Raising a lower bound a few Pauli strings at a time: three Ge–H σ bonds of digermane with its Ge2–H8 bond stretched to 2.05 Å

Digermane (Ge₂H₆, SMILES [GeH3][GeH3], with its heavy atoms numbered from the left), with its Ge2–H8 bond stretched from 1.50 to 2.05 Å. Bond lengths in Å: Ge2–H6, Ge2–H7 1.50. We keep 6 electrons in 6 delocalized RHF/def2-SVP orbitals, named by their main parts, and freeze the other 64. Filled in the mean field: 1 = σ(Ge2–H6) + σ(Ge2–H7) + σ(Ge2–H8), 2 = σ(Ge2–H6) − σ(Ge2–H7), 3 = σ(Ge2–H8). Empty: 4 = σ*(Ge2–H8), 5 = σ*(Ge2–H6) − σ*(Ge2–H7), 6 = σ*(Ge2–H6) + σ*(Ge2–H7).

We keep only the states in which each of the orbital pairs (1, 5), (2, 6) and (3, 4) holds one up and one down electron. Each electron is then a qubit, which is 0 in the first orbital of its pair and 1 in the second. Qubits 1, 2 and 3 are the pairs' up electrons, and 4, 5 and 6 their down electrons. Leaving out states can only raise the energy, so a lower bound for these qubits is not one for the whole active space. In Pauli strings, with rounded coefficients in millihartree and without its constant or any very small terms, H is defined as the average of this sum and its image under the exchange of qubits 1 ↔ 4, 2 ↔ 5 and 3 ↔ 6:
−693 Z1 − 542 Z2 + 19 X3 − 313 Z3 − 46 X1X2 − 46 Y1Y2 − 46 Z1Z2 − 8 Z1Z3 + 41 X1X4 + 18 Z1Z4 + 87 X1X5 − 8 Z1Z5 − 2 Z1Z6 − 3 Z2Z3 + 72 X2X5 + 10 Z2Z5 − 3 Z2X6 + 2 Z2Z6 + 114 X3X6 − 18 X3Z6 + 8 Z3Z6

E₀ is the lowest eigenvalue of this H. Its energy is linear in the moments, the expectation values of Pauli strings. As H is real, we can take the state to be real, so that strings with an odd number of Y's have moment zero. We also average the state over the exchange, so that a string and its image have the same moment. Minimizing ⟨H⟩ over all values of the moments that meet a chosen set of necessary conditions is a semidefinite program, and gives a lower bound (the moment or sum-of-squares hierarchy, or bootstrap).

The conditions that we impose are:
- Box bounds: every moment is within ±1.
- The square O†O has ⟨O†O⟩ ≥ 0 for every real combination O of the operators in a chosen basis, so that their moment matrix ⟨A†B⟩ is positive semidefinite. The basis can hold 1 and any string on one or two qubits, times i if it has an odd number of Y's. Products follow from X² = Y² = Z² = 1, XY = iZ, YZ = iX and ZX = iY. A moment enters the program when it first appears in H or in a condition, so a larger basis can bring new unknowns. So we test a candidate on the known part of its matrix, leaving out the operators whose products with it are new moments.

This H is small enough to diagonalize, so we do that first. To make a trial state, we take the main kets of the exact lowest state, and optimize and round their amplitudes. This trial state, which we don't normalize, gives an upper bound. Its kets give the qubits in order, with Z = 1 on 0 and Z = −1 on 1.
ψ = 500|000000⟩ − 86|001001⟩ − 32|010010⟩ − 19|010100⟩ − 19|100010⟩ − 15|100100⟩ + 5|011011⟩ + 4|001000⟩ + 4|000001⟩ + 3|110000⟩ + 3|000110⟩ + 3|101101⟩ + 3|011101⟩ + 3|101011⟩ + 2|110110⟩
Its energy is U ≈ −1605.586, and its correlation energy, counted from its first ket, is 29. By the gap we mean U minus the lower bound, and by a gain or loss a rise or fall of the lower bound. We also use E₀ to judge our progress and decide when to stop.

We start with these operators in the basis:
Basis: 1
The bound is then −2099.

At each step we look for single operators or small groups that would rule out the current minimizer, and shortlist them, mainly by cheap estimates that use ψ. We try each candidate by solving again, and keep the one that raises the bound most per operator. Those that we show or work through are picked afterwards: the winner, and a sample that favours large gains and violations. Choices are made before rounding, and ties or very near ties are broken arbitrarily. Gains, losses and computed bounds follow from the rounded gaps, so a very small gain or loss shows as zero. Moments, matrix entries, weights and other diagnostics are each rounded from unrounded values, so they can disagree in the last digits, or show as zero when small. Numbers are computed in floating point unless they are called proved. Proved bounds are rounded outwards, and the windows between them come from the printed numbers, as do percentages. By the minimizer we mean the optimal moments, taken near their analytic centre if they aren't unique.

The dual solution is a certificate: it writes ⟨H⟩ as the bound plus nonnegative terms, such as weighted squares. A term's slack is its value in ψ, so the slacks add up to the gap and show where the bound, or ψ, falls short. In a tight certificate, an operator's square can therefore have a large weight only if the operator nearly annihilates ψ. A certificate's split into squares isn't unique, so squares that we quote in different places can come from different splits. In tables, O combines the new operators, and perhaps some already in the basis, so that its square has a negative average at the minimizer.

Step 1. The gap is 493. We try 12 candidates, and show 9.
Terms with most slack, taking at most one from each block: 87(1 + ⟨X1X5⟩) has 80; 114(1 + ⟨X3X6⟩) has 76; 72(1 + ⟨X2X5⟩) has 63.
The off-diagonal moments that lower the minimizer's energy most, relative to ψ, are ⟨X1X5⟩ = −1 (−0.08 in ψ; coefficient 87 in ⟨H⟩, counting every term with this moment), ⟨X3X6⟩ = −1 (−0.33 in ψ; coefficient 114 in ⟨H⟩), ⟨X2X5⟩ = −1 (−0.13 in ψ; coefficient 72 in ⟨H⟩) and ⟨Y1Y2⟩ = 1 (0.00 in ψ; coefficient −46 in ⟨H⟩).
add | O | ⟨O†O⟩ | in ψ | gain
X3, iY3, X3X6 | X3 + iY3 + X3X6 | −3.0 | 1.1 | 36
X3, X6, Z6 | X3 + 0.8 X6 − 0.8 Z6 + 1 | −5.1 | 1.3 | 36
X3, X6, X3X6 | X3 + X6 + X3X6 + 1 | −8.0 | 2.8 | 19
X3, X6, X3Z6 | X3 + 0.8 X6 − 0.8 X3Z6 + 1 | −5.1 | 1.3 | 126
X3, X6, Z3X6 | X6 + 0.8 X3 − 0.8 Z3X6 + 1 | −5.1 | 1.3 | 126
X3, X3X6, iY3X6 | X3 + X3X6 + iY3X6 | −3.0 | 1.1 | 126
Z3, iY3X6 | Z3 + 0.7 iY3X6 − 0.7 | −0.82 | 0.19 | 93
X6, Z2X6, iZ2Y6 | X6 − Z2X6 − iZ2Y6 | −3.0 | 1.0 | 25
X3X6, iX3Y6 | X3X6 + 0.7 iX3Y6 + 0.7 | −0.82 | 0.19 | 93
We keep Z3 and iY3X6. To see why Z3 and the constant go together, note that Z3|000000⟩ = |000000⟩. So this ket of ψ is annihilated by Z3 − 1. Its square averages to 0.12 in ψ, against 1.0 for Z3 alone. The new certificate has Z3 in the square of Z3 + 0.34 iY3X6 − 0.94, with weight 167, and its cross terms with Z3 supply all of the coefficient 114 of ⟨X3X6⟩ in ⟨H⟩.

Step 2. The gap is 400. We try 24 candidates, and show 6.
The minimizer has ⟨X3⟩ = −1 (0.01 in ψ; coefficient 19 in ⟨H⟩), ⟨X3Z6⟩ = 1 (0.02 in ψ; coefficient −18 in ⟨H⟩) and ⟨Z3⟩ = 0.94. For O = iY3 + Z3 − iY3Z6 − Z3Z6,
⟨O†O⟩ = 4 + 4⟨X3⟩ − 4⟨Z3⟩ − 4⟨X3Z6⟩ = 4.00 − 4.00 − 3.76 − 4.00 = −7.76, against 0.21 in ψ.
Adding iY3, iY3Z6 and Z3Z6 would constrain ⟨X3⟩, ⟨X3Z6⟩ and ⟨Z3Z6⟩, whose box-bound terms have slack 19 + 18 + 16 = 53. They gain 53, and separately they gain 19, 18 and 16.
Other candidates:
add | O | ⟨O†O⟩ | in ψ | gain
Z1 | Z3 − 0.9 Z1 + 0.3 iY3X6 | −0.11 | 0.011 | 1
X3 | X3 + 0.7 iY3X6 + 0.7 | −0.82 | 2.0 | 14
X6 | Z3 − X6 − 1 | −2.9 | 1.1 | 35
Z6 | Z3 + Z6 − 1 | −2.8 | 1.2 | 14
X1X5, iY1X5 | X1X5 + 0.7 iY1X5 + 0.7 | −0.82 | 0.48 | 82
We keep X1X5 and iY1X5. Note that X1X5|000000⟩ = −iY1X5|000000⟩. So this ket of ψ is annihilated by X1X5 + iY1X5. Its square averages to 0.010 in ψ, against 1.0 for X1X5 alone. The new certificate has X1X5 in the square of X1X5 + 0.99 iY1X5 + 0.12, with weight 349, and its cross terms with X1X5 supply all of the coefficient 87 of ⟨X1X5⟩ in ⟨H⟩.

Step 3. The gap is 318. We try 30 candidates, and show 9.
Terms with most slack: 72(1 + ⟨X2X5⟩) has 63; 46(1 − ⟨Y1Y2⟩) has 46.
(a) The minimizer has ⟨Y1Y2⟩ = 1 (0.00 in ψ; coefficient −46 in ⟨H⟩), ⟨X1X2⟩ = 1 (0.02 in ψ; coefficient −46 in ⟨H⟩) and ⟨Z1Z2⟩ = 1. For O = X4X5 + Y4Y5 − 1,
⟨O†O⟩ = 3 − 2⟨Z1Z2⟩ − 2⟨X1X2⟩ − 2⟨Y1Y2⟩ = 3.00 − 2.00 − 2.00 − 2.00 = −3.00, against 1.0 in ψ.
Adding X4X5 and Y4Y5 would bring in the new moments ⟨X1X2Z6⟩, ⟨Y1Z2Y4⟩ and ⟨Y1Y2Z6⟩, and constrain ⟨Y1Y2⟩, ⟨X1X2⟩, ⟨X1X4⟩ and ⟨Z1Z2⟩, whose box-bound terms have slack 46 + 45 + 38 + 1 = 130. They gain 106, and separately they gain 35 and 0.
(b) The minimizer has ⟨X3⟩ = −1 (0.01 in ψ; coefficient 19 in ⟨H⟩), ⟨X3Z6⟩ = 1 (0.02 in ψ; coefficient −18 in ⟨H⟩) and ⟨Z3⟩ = 0.94. For O = Z3 + Z3X6 − 1,
⟨O†O⟩ = 3 + 2⟨X3⟩ − 2⟨Z3⟩ − 2⟨X3Z6⟩ = 3.00 − 2.00 − 1.88 − 2.00 = −2.88, against 1.1 in ψ.
Adding Z3X6 would bring in the new moment ⟨X1Z3X5X6⟩, and constrain ⟨X3⟩ and ⟨X3Z6⟩, whose box-bound terms have slack 19 + 18 = 37. It gains 33.
Gains from other candidates: Z5 → 6; X6 → 35; X1X2 → 27; X1X4 → 21; X2X5 → 39; iY2X5 → 44; X4X5 → 35.
We keep X4X5 and Y4Y5. Note that X4X5|000000⟩ = −Y4Y5|000000⟩. So this ket of ψ is annihilated by X4X5 + Y4Y5. Its square averages to 0.031 in ψ, against 1.0 for X4X5 alone. The new certificate has X4X5 in the square of X4X5 + 0.86 Y4Y5 + 0.76 X1X5 − 0.86 + …, with weight 27, and its cross terms with X4X5 supply all of the coefficient 41 of ⟨X1X4⟩ in ⟨H⟩.

Step 4. The gap is 212.0. We try 32 candidates, and show 8.
Terms with most slack: 72(1 + ⟨X2X5⟩) has 63; 18(1 + ⟨Z1Z4⟩) has 36; the square of X4X5 + 0.93 Y4Y5 − 0.69 X1X5 − 1.1 + … with weight 23 has 27.
(a) The minimizer has ⟨X3⟩ = −1 (0.01 in ψ; coefficient 19 in ⟨H⟩), ⟨X3Z6⟩ = 1 (0.02 in ψ; coefficient −18 in ⟨H⟩) and ⟨Z3⟩ = 0.94. For O = Z3 − X6 − 1,
⟨O†O⟩ = 3 − 2⟨X3Z6⟩ − 2⟨Z3⟩ + 2⟨X3⟩ = 3.00 − 2.00 − 1.88 − 2.00 = −2.88, against 1.1 in ψ.
Adding X6 would bring in the new moments ⟨X1X2X3⟩, ⟨X1X5X6⟩ and ⟨Y1Y2X3⟩, and constrain ⟨X3⟩ and ⟨X3Z6⟩, whose box-bound terms have slack 19 + 18 = 37. It gains 34.9.
(b) The minimizer has ⟨X2X5⟩ = −1 (−0.13 in ψ; coefficient 72 in ⟨H⟩) and ⟨Z2⟩ = 1. For O = iY4X5 + 0.7 iX2Y4 − 0.7 Y4Y5,
⟨O†O⟩ = 1.98 + 1.4⟨X2X5⟩ − 1.4⟨Z2⟩ = 1.98 − 1.40 − 1.40 = −0.82, against 0.42 in ψ.
Adding iX2Y4 and iY4X5 would bring in 5 new moments, and constrain ⟨X2X5⟩ and ⟨Z2⟩, whose box-bound terms have slack 63 + 6 = 69. They gain 84.5, and separately they gain 0.0 and 16.9.
Gains from other candidates: Z5 → 31.9; Z3Z5 → 31.6; Z3X6 → 32.9; Z3Z6 → 16.0; iY4X5 → 16.9; Z4Z5 → 20.7.
We keep iX2Y4 and iY4X5. The new certificate has iX2Y4 in the square of iY4X5 − 0.99 Y4Y5 + 0.12 iX2Y4 + 0.06 + …, with weight 291, and its cross terms with iX2Y4 supply all of the coefficient 72 of ⟨X2X5⟩ in ⟨H⟩.

Step 5. The gap is 127.5. We try 29 candidates, and show 9.
Terms with most slack: 18(1 + ⟨Z1Z4⟩) has 36; 10(1 + ⟨Z2Z5⟩) has 20; 19(1 + ⟨X3⟩) has 19.
Off the diagonal, the energy is lowered most by ⟨X3⟩ = −1 (0.01 in ψ; coefficient 19 in ⟨H⟩), ⟨X3Z6⟩ = 1 (0.02 in ψ; coefficient −18 in ⟨H⟩), ⟨X1X5⟩ = −0.19 (−0.08 in ψ; coefficient 87 in ⟨H⟩) and ⟨X1X2⟩ = 0.19 (0.02 in ψ; coefficient −46 in ⟨H⟩).
The minimizer has ⟨X1X2⟩ = 0.19 (0.02 in ψ; coefficient −46 in ⟨H⟩), ⟨Y1Y2⟩ = 0.06 (0.00 in ψ; coefficient −46 in ⟨H⟩) and ⟨Z1Z2⟩ = 0.96. For O = X4X5 + Y4Y5 + Z4Z5 − 1,
⟨O†O⟩ = 4 − 4⟨Z1Z2⟩ − 4⟨Y1Y2⟩ − 4⟨X1X2⟩ = 4.00 − 3.84 − 0.24 − 0.76 = −0.84, against 0.006 in ψ.
Adding Z4Z5 would bring in the new moments ⟨X1Z2X5⟩, ⟨Z1Y2Y4⟩ and ⟨Z1Z2Z6⟩. It gains 8.5.
Other candidates:
add | O | ⟨O†O⟩ | in ψ | gain
X3 | X3 + 0.7 iY3X6 + 0.7 | −0.82 | 2.0 | 13.4
X6 | Z3 − X6 − 1 | −2.9 | 1.1 | 34.8
Z2Z4 | Z2Z4 + X4X5 + 0.9 Y4Y5 − 1.1 | −0.46 | 0.038 | 5.6
Z3Z4 | Z3Z4 − iY4X5 + 0.9 Y4Y5 − 0.9 | −0.42 | 0.12 | 8.2
X3Z5 | X3Z5 + 0.9 Z3 − 1.4 | −1.4 | 1.4 | 2.7
X3Z6 | X3Z6 + 0.9 Z3 − 1.4 | −1.4 | 1.3 | 17.4
Z3X6 | Z3 + Z3X6 − 1 | −2.9 | 1.1 | 32.9
Z4Z6 | X4X5 + Z4Z6 + 0.9 Y4Y5 − 1.1 | −0.46 | 0.15 | 5.1
We keep X6. The new certificate has X6 in the square of Z3 + 0.36 iY3X6 − 0.09 X6 − 1.02, with weight 100, and its cross terms with X6 supply all of the coefficient −18 of ⟨X3Z6⟩ in ⟨H⟩.

Step 6. The gap is 92.7. We try 33 candidates, and show 11.
Terms with most slack: 18(1 + ⟨Z1Z4⟩) has 36; 10(1 + ⟨Z2Z5⟩) has 20.
(a) The minimizer has ⟨Z3Z6⟩ = −1 (1.00 in ψ) and ⟨Z3⟩ = 0.93. For O = Z3 − Z3Z6 − 1,
⟨O†O⟩ = 3 − 4⟨Z3⟩ + 2⟨Z3Z6⟩ = 3.00 − 3.72 − 2.00 = −2.72, against 1.2 in ψ.
Adding Z3Z6 would bring in the new moments ⟨X1X2Z3Z6⟩, ⟨Y1Y2Z3Z6⟩ and ⟨X1Z3X5Z6⟩, and constrain ⟨Z3Z6⟩, whose box-bound term has slack 16. It gains 17.3.
(b) The minimizer has ⟨Z1Z4⟩ = −1 (0.99 in ψ), ⟨Z1Z3⟩ = 1 and ⟨Z1Z6⟩ = 1. For O = Z1 − Z3 + Z4,
⟨O†O⟩ = 3 − 2⟨Z1Z3⟩ + 2⟨Z1Z4⟩ − 2⟨Z1Z6⟩ = 3.00 − 2.00 − 2.00 − 2.00 = −3.00, against 1.2 in ψ.
Adding Z1 and Z4 would bring in 5 new moments, and constrain ⟨Z1Z4⟩, ⟨Z1Z3⟩ and ⟨Z1Z6⟩, whose box-bound terms have slack 36 + 0 + 0 = 36. They gain 44.6, and separately they gain 0.7 and 8.4.
Gains from other candidates: Z2 → 4.2; X3 → 1.7; Z4 → 8.4; Z1Z3 and Z3Z4 → 44.3; Z2Z4 → 5.7; Z2Z5 → 5.9; Z2X6 → 4.0; Z3Z4 → 8.2; iZ3Y6 → 1.5.
We keep Z1 and Z4. Note that Z1|000000⟩ = |000000⟩. So this ket of ψ is annihilated by Z1 − 1. Its square averages to 0.010 in ψ, against 1.0 for Z1 alone. The new certificate has Z1 in the square of Z1 + 0.93 Z4 + 0.51 iY1X5 − 1.47 + …, with weight 10.

Step 7. The gap is 48.1. We try 30 candidates, and show 8.
Terms with most slack: 10(1 + ⟨Z2Z5⟩) has 20; 8.0(1 + ⟨Z3Z6⟩) has 16.
Off the diagonal, the energy is lowered most by ⟨X3⟩ = −1.00 (0.01 in ψ; coefficient 19 in ⟨H⟩), ⟨X1X5⟩ = −0.13 (−0.08 in ψ; coefficient 87 in ⟨H⟩) and ⟨Z2X6⟩ = 1 (0.01 in ψ; coefficient −3 in ⟨H⟩).
add | O | ⟨O†O⟩ | in ψ | gain
Z2 | Z2 − X6 − 1 | −3.0 | 1.0 | 4.2
iY3 | iY3 + 0.8 Z3 + 0.8 iY3X6 | −1.4 | 1.9 | 1.5
Z5 | Z3 + Z5 − 1 | −2.9 | 1.0 | 4.2
Z1Z2, Z1Z5 | Z1Z2 + Z1Z5 − 1 | −3.0 | 1.0 | 20.2
Z2Z5, Z4Z5 | Z2Z5 − Z4Z5 + 1 | −3.0 | 1.0 | 16.5
X3X6 | X6 + 0.8 X3X6 + 0.8 | −1.4 | 1.9 | 1.5
iZ3Y6 | X6 − 0.7 iZ3Y6 + 0.7 | −0.82 | 3.4 | 1.4
Z3Z6 | Z3 − Z3Z6 − 1 | −2.7 | 1.2 | 17.2
We keep Z3Z6. Note that Z3Z6|000000⟩ = Z3|000000⟩. So this ket of ψ is annihilated by Z3Z6 − Z3. Its square averages to 0.12 in ψ, against 1.0 for Z3Z6 alone. The new certificate has Z3Z6 in the square of Z3 − 0.76 Z3Z6 + 0.34 iY3X6 − 0.19 + …, with weight 28.

Step 8. The gap is 30.9. We try 31 candidates, and show 8.
Terms with most slack: 10(1 + ⟨Z2Z5⟩) has 20.
Off the diagonal, the energy is lowered most by ⟨X1X5⟩ = −0.13 (−0.08 in ψ; coefficient 87 in ⟨H⟩), ⟨X3⟩ = −0.15 (0.01 in ψ; coefficient 19 in ⟨H⟩) and ⟨Z2X6⟩ = 1 (0.01 in ψ; coefficient −3 in ⟨H⟩).
add | O | ⟨O†O⟩ | in ψ | gain
Z5 | Z1 − Z3 − Z5 | −2.9 | 1.0 | 4.3
Z1Z2, Z1Z5 | Z1Z2 + Z1Z5 − 1 | −3.0 | 1.0 | 20.2
Z1Z2, Z2Z5 | Z1Z2 − Z2Z5 − 1 | −3.0 | 1.0 | 16.0
Z2Z3 | Z2Z3 + Z3Z6 − 1 | −3.0 | 1.0 | 4.0
Z2Z4, Z4Z5 | Z2Z4 + Z4Z5 − 1 | −3.0 | 1.0 | 20.8
Z2Z6 | Z2Z6 − Z3Z6 + 1 | −3.0 | 1.0 | 4.0
Z3Z5 | Z3Z5 − Z3Z6 + 1 | −3.0 | 1.0 | 4.1
Z3Z5, Z5Z6 | Z3Z5 − Z3Z6 − Z5Z6 + 1 | −8.0 | <0.01 | 4.1
We keep Z2Z4 and Z4Z5.

Step 9. The gap is 10.14. We try 31 candidates, and show 9.
Terms with most slack: 2.0(1 + ⟨Z2Z6⟩) has 3.9; 3.0(1 − ⟨Z2X6⟩) has 3.0; the square of iY4X5 − 0.95 Y4Y5 + 0.26 Z4 − 0.24 Z2Z4 + … with weight 216 has 1.7.
(a) The minimizer has ⟨Z2Z6⟩ = −1 (0.93 in ψ), ⟨Z2Z3⟩ = 1 and ⟨Z2Z5⟩ = 0.99. For O = Z2Z4 − Z3Z4 − Z4Z5,
⟨O†O⟩ = 3 − 2⟨Z2Z3⟩ − 2⟨Z2Z5⟩ + 2⟨Z2Z6⟩ = 3.00 − 2.00 − 1.98 − 2.00 = −2.98, against 1.0 in ψ.
Adding Z3Z4 would bring in 5 new moments, and constrain ⟨Z2Z6⟩ and ⟨Z2Z3⟩, whose box-bound terms have slack 3.9 + 0.2 = 4.1. It gains 4.05.
(b) For O = Z2Z4 − Z4Z5 + Z4Z6,
⟨O†O⟩ = 3 − 2⟨Z2Z5⟩ + 2⟨Z2Z6⟩ − 2⟨Z2Z3⟩ = 3.00 − 1.98 − 2.00 − 2.00 = −2.98, against 1.0 in ψ.
Adding Z4Z6 would bring in 4 new moments, and constrain ⟨Z2Z6⟩ and ⟨Z2Z3⟩, whose box-bound terms have slack 3.9 + 0.2 = 4.1. It gains 4.10.
Gains from other candidates: Z2 and Z6 → 7.18; Z2, Z6 and Z2Z6 → 7.21; iY6 and Z2X6 → 7.52; Z2Z3 → 4.00; Z2Z6 → 4.01; X3Z5 → 3.08; Z5Z6 → 4.08.
We keep Z4Z6. The new certificate has Z4Z6 in the square of Z3Z6 − 0.54 Z4Z5 + 0.52 Z4Z6 − 0.85 + …, with weight 5.3.

Step 10. The gap is 6.04. We try 29 candidates, and show 7.
Terms with most slack: 3.0(1 − ⟨Z2X6⟩) has 3.0; the square of iY4X5 − 0.95 Y4Y5 + 0.27 Z4 − 0.25 Z2Z4 + … with weight 214 has 1.7.
Off the diagonal, the energy is lowered most by ⟨Z2X6⟩ = 1 (0.01 in ψ; coefficient −3 in ⟨H⟩), ⟨X1X5⟩ = −0.110 (−0.077 in ψ; coefficient 87 in ⟨H⟩), ⟨X3⟩ = −0.14 (0.01 in ψ; coefficient 19 in ⟨H⟩) and ⟨X2X5⟩ = −0.144 (−0.128 in ψ; coefficient 72 in ⟨H⟩).
add | O | ⟨O†O⟩ | in ψ | gain
Z6, iZ2Y6 | Z6 − 0.7 iZ2Y6 − 0.7 Z4Z6 | −0.94 | 0.58 | 3.66
iZ2Y3 | iY3X6 − 0.9 iZ2Y3 + 0.8 Z4Z6 − 0.7 Z4 | −0.38 | 1.3 | 1.31
Z2X6 | Z4 + Z2X6 − 1.3 | −1.8 | 1.1 | 3.28
X3Z4 | Z4Z5 − 0.8 X3Z4 − 0.7 | −1.0 | 0.75 | 3.11
X3Z4, X3Z5 | X3Z4 − X3Z5 − Z4Z5 + 1 | −4.5 | 0.06 | 3.13
X3Z5 | X3Z5 + Z4Z5 − 1.3 | −1.8 | 1.1 | 3.05
Z4X6 | Z4X6 − 0.7 X6 − 0.7 Z2Z4 | −0.94 | 0.58 | 3.17
We keep Z2X6.

If a square averages to −v at the minimizer, forcing it up to zero should raise the bound by about kv²/2, where k is its stiffness. A new operator often gains more than that, since it allows other squares too. One extra solve gives the stiffness of every square: 1/k = gᵀ(∇²Φ)⁻¹g, where g is the gradient of that average with respect to the independent moments, and Φ = −μ Σ log det is the interior-point solver's barrier, summed over the blocks and scalar inequalities, at the central path's point with μ = gap/200. These estimates can be a poor guide, so we leave them out at steps where box bounds account for much of the gap, and out of a step's table, or its set of worked examples, if that has an estimate far above the gap.

Step 11. The gap is 2.756. We try 30 candidates, and show 8.
Terms with most slack: the square of iY4X5 − 0.95 Y4Y5 + 0.26 Z4 − 0.24 Z2Z4 + … with weight 215 has 1.7.
add | lowest eigenvector of the enlarged matrix | eigenvalue −v | eigenvector's square in ψ | k | kv²/2 | gain
Z2 | 0.5 iY1X5 − 0.5 Z2 + 0.5 X1X5 − 0.2 iY4X5 + … | −0.0075 | 0.0034 | 4400 | 0.12 | 0.203
X3, iY3, X3X6 | 0.5 X3 + 0.5 X3X6 + 0.5 iY3 + 0.5 iY3X6 + … | −0.056 | 0.0001 | 65 | 0.10 | 0.430
X1X4 | 0.6 Y4Y5 − 0.5 iY4X5 + 0.1 X1X4 + 0.5 + … | −0.0088 | 0.00095 | 34000 | 1.3 | 2.259
iX1Y4 | 0.6 Y4Y5 − 0.5 iY4X5 − 0.4 Z1 − 0.1 iX1Y4 + … | −0.010 | 0.0013 | 5400 | 0.27 | 2.282
iY1X4 | 0.6 Y4Y5 − 0.4 iY4X5 − 0.4 Z1 − 0.1 iY1X4 + … | −0.010 | 0.0014 | 5600 | 0.28 | 2.257
Y1Y4 | 0.4 Z1 + 0.2 Z4Z5 + 0.06 Y1Y4 − 0.9 + … | −0.0030 | 0.00091 | 45000 | 0.20 | 0.277
Z1X6 | 0.5 Z1X6 + 0.5 Z1 − 0.3 X6 − 0.5 + … | −0.044 | 0.0056 | 15 | 0.015 | 0.013
iZ2Y6 | 0.6 Z4Z5 + 0.4 iZ2Y6 − 0.4 Z3Z6 − 0.3 Z3 + … | −0.030 | 0.022 | 39 | 0.018 | 0.407
We keep iX1Y4.

Step 12. The gap is 0.474. We try 29 candidates, and show 7.
add | eigenvector | −v | in ψ | k | kv²/2 | gain
X3, Y3Y6, iY3Z6 | 0.5 iY3Z6 + 0.5 X3 − 0.4 Y3Y6 − 0.4 Z3 + … | −0.040 | 0.0007 | 210 | 0.17 | 0.420
iY3, Z3X6 | 0.6 Z3X6 + 0.5 Z3 − 0.3 X6 − 0.4 + … | −0.069 | 0.0017 | 45 | 0.11 | 0.421
iY6 | 0.5 Z3Z6 + 0.5 Z3 − 0.4 iY6 − 0.3 + … | −0.022 | 0.013 | 450 | 0.11 | 0.414
Z1X6 | 0.6 Z1 + 0.5 Z1X6 − 0.4 X6 − 0.6 + … | −0.0055 | 0.0033 | 140 | 0.002 | 0.003
iZ1Y6 | 0.8 Z3 − 0.3 iZ1Y6 + 0.3 iY3X6 − 0.3 + … | −0.012 | 0.0087 | 1300 | 0.094 | 0.411
Z3X6 | 0.6 Z3 + 0.4 Z3X6 − 0.2 X6 − 0.6 + … | −0.037 | 0.017 | 150 | 0.10 | 0.417
iZ4Y6 | 0.8 Z3 − 0.3 X6 − 0.3 iZ4Y6 − 0.3 Z4Z6 + … | −0.013 | 0.0080 | 750 | 0.063 | 0.402
We keep Z3X6. The new certificate has Z3X6 in the square of Z3 + 0.33 iY3X6 + 0.05 Z3X6 − 0.85 + …, with weight 69, and its cross terms with Z3X6 supply 9.4 of the coefficient 19 of ⟨X3⟩ in ⟨H⟩.

With 18 operators added, the bound is −1605.643 and the gap is 0.057. We stop here, because little is left to gain in this way.

Putting every allowed operator into the basis would leave a gap of 0.016.

A cheaper search takes the candidate with the highest score per operator at each step, without trying the others. Let −v be the lowest eigenvalue that the candidate's block would have at the minimizer, and s the average in ψ of that eigenvector's square. From the same start, each score picks up to 14 operators, and stops sooner if it finds no candidate that fits. These are its picks, and the gap after each:
By the violation v: X3, X6 and X3X6 → 474; iY3 and X3Z6 → 347; Z2X3 → 340; X3Z5 → 320; Z1X3 and X3Z4 → 283.7; X4X5, Y4Y5 and Z4Z5 → 191.7; X1X4 → 91.3; iX4Y5 → 73.0.
By the relative violation v/(v + s): Z3 and iY3X6 → 400; Z1 → 399; Z5 → 395; Z4 → 359; Z2 → 339; Z6 → 325; iX3Y6 → 323; X3Z6 → 286.4; iY3 → 285.9; iY3Z5 → 283.0; Z1X6 → 283.0; iX1Y2 → 194.0; iY1X2 → 191.0.
By their product v²/(v + s): X3, X6 and X3X6 → 474; Z1Z3, Z3Z4 and Z3Z5 → 447; Z3 → 323; Z2Z3 → 303; Z3Z6 → 288.4; X1X2, Y1Y2 and Z1Z2 → 196.4; iY3Z5 → 193.0; X2X5 → 68.4.
The search above left 10.14 after 14 operators.

The sum-of-squares certificate for the conditions that we chose, rounded to rational numbers and verified in exact arithmetic, proves E₀ ≥ −1605.643. These are some of its main squares:
weight | operator | slack
379 | iY4X5 − 0.61 Y4Y5 + 0.38 X4X5 − 0.24 + … | 0.027
174 | Z4 − 0.37 Y4Y5 − 0.37 X4X5 − 0.78 + … | 0.010
173 | Z3 − 0.59 Z3Z6 + 0.33 iY3X6 − 0.31 + … | 0.006
76 | X4X5 + 0.99 Y4Y5 + 0.48 Z4Z5 − 0.64 + … | 0.006
45 | X1X5 + 0.99 iY1X5 − 0.06 Y4Y5 + 0.14 + … | 0.003
29 | Z3Z6 − 0.09 X6 + 0.06 Z3X6 − 0.97 + … | 0.002

With the trial state, we have proved −1605.643 ≤ E₀ ≤ −1605.585, a window of 0.058, or 0.20% of ψ's correlation energy. Our earlier diagonalization gave E₀ ≈ −1605.601, so the lower bound is off by 0.042 and the upper by 0.016.